Bounds on the barrier to linearity of hydrogen sulfide

H₂S lies in the yz plane, with z pointing from S along the bisector of its two equal bonds. The geometries, and the symmetries whose lowest states are wanted, are (each labelled in its own group):
∠HSH | S–H | state | configuration
92° | 1.35 Å | ¹A₁ in C₂v | 4a₁² 2b₂² 5a₁² 2b₁²
160° | 1.34 Å | ¹A₁ in C₂v | 4a₁² 2b₂² 5a₁² 2b₁²
180° | 1.32 Å | ¹Ag in D₂h | 3ag² 2b₂u² 2b₁u² 2b₃u²

At each geometry Ĥ is the Coulomb Hamiltonian of 8 electrons (10 more are frozen) in 6 orbitals: the highest occupied orbitals of restricted Hartree–Fock in cc-pVTZ, and the virtual combinations that complete the STO-3G space by largest overlap. Its rounded integrals define a finite-basis problem, not the continuum one. Bound the energy differences, in mEh, from k Lanczos steps on each Hartree–Fock (HF) determinant. Bounds are rounded outwards. Widths are taken from the printed bounds; other table entries, intermediate steps and diagnostics use unrounded values.

As exceptions, Ritz differences, bounds on differences and percentages based on them come from bounds that are already rounded. The percentage after “at least” is rounded down.

Count each spectrum from its own HF energy (−398.713 Eh at 92°), so that the first Lanczos element is a₁ = 0. Later diagonal elements are a_k, and off-diagonal ones b_k. β is the second level rounded down, proved by an untimed Cholesky factorization of the whole matrix with its lowest state lifted. Percentages are the largest uncertified weights of excitations.
∠HSH | HF energy | states | second level | β | largest part of b₁² | b₁ | a₂ | b₂
92° | 0 | 37 | 60% 5a₁ → 6a₁ | 571 | 23% 2b₂ 5a₁ → 3b₂ 6a₁ | 216.35 | 1471.26 | 433.59
160° | 101.69135 | 37 | 94% 5a₁ → 6a₁ | 221 | 23% 4a₁ 2b₂ → 6a₁ 3b₂ | 212.85 | 1467.02 | 515.24
180° | 126.88274 | 25 | 47% 2b₁u² → 4ag² | 524 | 31% 3ag 2b₂u → 4ag 3b₂u | 202.58 | 1557.96 | 524.59

The lowest Ritz value U is an upper bound, and Temple's U − σ²/(β − U) a lower one. Lehmann's, the best from the same moments, is the lowest level after adding the diagonal element that makes β an eigenvalue. Take k = 2. At 92°, U = 1471.26/2 − √(1471.26²/4 + 216.35²) ≈ −31.15, with the residual σ = 433.59×31.15/√(216.35² + 31.15²) = 61.79, so Temple gives −31.15 − 61.79²/602.15 ≈ −37.5. Lehmann's extra element is 571 + 433.59²/(1471.26 − 571 + 216.35²/571) = 762.4, which gives −36.8. At 180°, U = 1557.96/2 − √(1557.96²/4 + 202.58²) ≈ −25.91, with the residual σ = 524.59×25.91/√(202.58² + 25.91²) = 66.55, so Temple gives −25.91 − 66.55²/549.91 ≈ −34.0. Lehmann's extra element is 524 + 524.59²/(1557.96 − 524 + 202.58²/524) = 771.4, which gives −32.9.

To enclose the difference between 180° and 92° (uncertified, 130.9), start from that of the HF energies, add a bound on the first one's correlation energy, and subtract the opposite bound on the second's. The correlation energies shown use Lehmann's bound:
k | ms | correlation, 92° | correlation, 180° | Ritz difference (no bound) | Temple | Lehmann | width/difference
1 | 0.3 | [−82.0, 0] | [−78.4, 0] | 126.9 | [48.4, 208.9] | [48.4, 208.9] | 1.2
2 | 0.5 | [−36.8, −31.1] | [−32.9, −25.9] | 132.1 | [123.9, 138.5] | [125.0, 137.8] | 0.098
3 | 0.7 | [−33.58, −33.01] | [−29.9, −28.4] | 131.49 | [129.19, 132.17] | [129.99, 132.07] | 0.016
4 | 0.8 | [−33.260, −33.188] | [−29.28, −29.05] | 131.02 | [130.720, 131.108] | [130.790, 131.093] | 0.0023
6 | 1 | [−33.232, −33.229] | [−29.168, −29.161] | 130.95 | [130.941, 130.956] | [130.943, 130.954] | 8.4×10⁻⁵

Against the uncertified −33.2311 and −29.165, the printed upper bounds at k = 4 are off by 0.0431 and 0.115, which cancel to 0.0719 in their difference. In the enclosure they add, along with Lehmann's 0.0289 and 0.115, to 0.302 before its own rounding. The first row to prove that 180° lies above 92° is k = 1. Correlation within this space raises the difference by at least 3.2%.

∠HSH | largest weights (uncertified) | correlation, k = 6 | above 92° | kJ/mol | CCSD(T), kJ/mol
92° | 98% RHF | [−33.232, −33.229] | 0 | 0 | 0
160° | 97% RHF | [−34.175, −34.097] | [100.745, 100.827] | [264.50, 264.73] | 239.5
180° | 98% RHF and 1.2% 2b₂u² → 4ag² | [−29.168, −29.161] | [130.943, 130.954] | [343.79, 343.82] | 292.4

No other symmetry of the same spin in this space falls below these bounds. So in this model any path from 92° through the 180° geometry climbs at least 343.79 kJ/mol; other paths are not bounded. The last column, uncertified, correlates the valence electrons in all of cc-pVTZ. It puts 180° 15% below the middle of its interval, an effect of the small space that the bounds do not cover.